Diffusion coefficient of an exclusion process with neighbour-dependent hopping

Each site of an infinite chain is empty (0) or holds a particle (1). Strings of adjacent sites change at these rates:
0100 ⇌ 0010: 10 both ways
0101 ⇌ 0011: 1 both ways
1100 ⇌ 1010: 1 both ways
1101 ⇌ 1011: 4 both ways
In equilibrium the sites are independent, and 0, 1 have probabilities 1/4, 3/4. Particles are conserved, so there is no gap: if nothing else is conserved, hydrodynamics predicts that a wave of small wave number k relaxes at the rate Dk². Bound the Green–Kubo coefficient D.

Bounds are rounded outwards (lower ones down, upper ones up). Percentages come from the printed bounds, and the one after “at least” is rounded down.

The density is 3/4, and the particle number's variance per site is χ = 3/16. By the Varadhan–Spohn formula, Dχ is the infimum of ΣPc(d + δG)². The sum is over the forward moves, of probability P, rate c and particle displacement d, and δG is the change in any weighted count G of local patterns. G = 0 gives Dχ ≤ (3/256)(10) + (9/256) + (9/256) + (27/256)(4) = 39/64, so D ≤ 13/4.

Upper bounds. Let N count a pattern, with * for any site. Scaling one count optimally removes b²/A, where b = ΣPc·d·δG and A = ΣPc·δG². For G = N(1*11) − N(11*1), the flux Pc, in units of 1/32768, splits by (d, δG) as (1, −1): 945, (1, 0): 14163, (1, 1): 3591, (1, 2): 1269. The distinct gains from a pattern of up to 4 sites that contains no 0, alone or less its mirror image:
G | b | A | D ≤
N(1*11) | 81/1024 | 1917/8192 | 3.108
N(1*11) − N(11*1) | 81/512 | 2403/8192 | 2.795

Lower bounds. Take other reversible rates a, of either sign, on the same moves, such that forward minus backward rates in a window equal h(window less its last site) − h(window less its first). Then ΣPa·δG = 0 for every G, and Cauchy–Schwarz gives Dχ ≥ (ΣPad)²/Σ(Pa²/c).
With each rule padded to 4 sites, take a = −1 for 0100→0010, 2 for 0101→0011, 2 for 1100→1010, 5 for 1101→1011. Then h = −[*1*] + 3[*11] − 3[1*1] + 3[11*], where brackets test a pattern. So Dχ ≥ (21/32)²/(4821/5120), and D ≥ 2.439.
With each rule padded to 6 sites, take a = 4 for 001000→000100, 2 for 001001→000101, 2 for 101000→100100, 4 for 001010→000110, 5 for 001011→000111, 2 for 101010→100110, 3 for 101011→100111, 4 for 011000→010100, 2 for 011001→010101, 5 for 111000→110100, 3 for 111001→110101, 7 for 011010→010110, 8 for 011011→010111, 8 for 111010→110110, 9 for 111011→110111, and otherwise 0. Then h = 4[**1**] − 2[**1*1] + 3[**111] + 2[*1**1] − 2[*1*1*] − 3[*1*11] + 3[*111*] + 2[1**1*] − 2[1*1**] − 3[11*1*] + 3[111**]. So Dχ ≥ (291/256)²/(22335/8192), and D ≥ 2.527.

Optimizing over all patterns, or all such rates, within a window:
sites | independent choices of a | D ≥ | D ≤ | seconds
2 | – | – | 3.250 | <0.01
3 | – | – | 3.250 | <0.01
4 | 2 | 2.439 | 2.795 | <0.01
5 | – | – | 2.739 | 0.01
6 | 4 | 2.528 | 2.699 | 0.05
7 | – | – | 2.686 | 0.2
8 | 10 | 2.610 | 2.679 | 0.7
10 | 32 | 2.638 | – | 1

So 2.638 ≤ D ≤ 2.679, a width of 1.5% of the upper bound. The uncorrelated estimate G = 0 is too high by at least 21%. With the same rates at other densities (a on 8 sites, G on 7):
density | bound from G = 0 | D ≥ | D ≤
1/4 | 6.250 | 5.241 | 5.480
1/2 | 4.000 | 2.439 | 2.756
9/10 | 3.520 | 3.401 | 3.410
27/28 | 3.802 | 3.785 | 3.787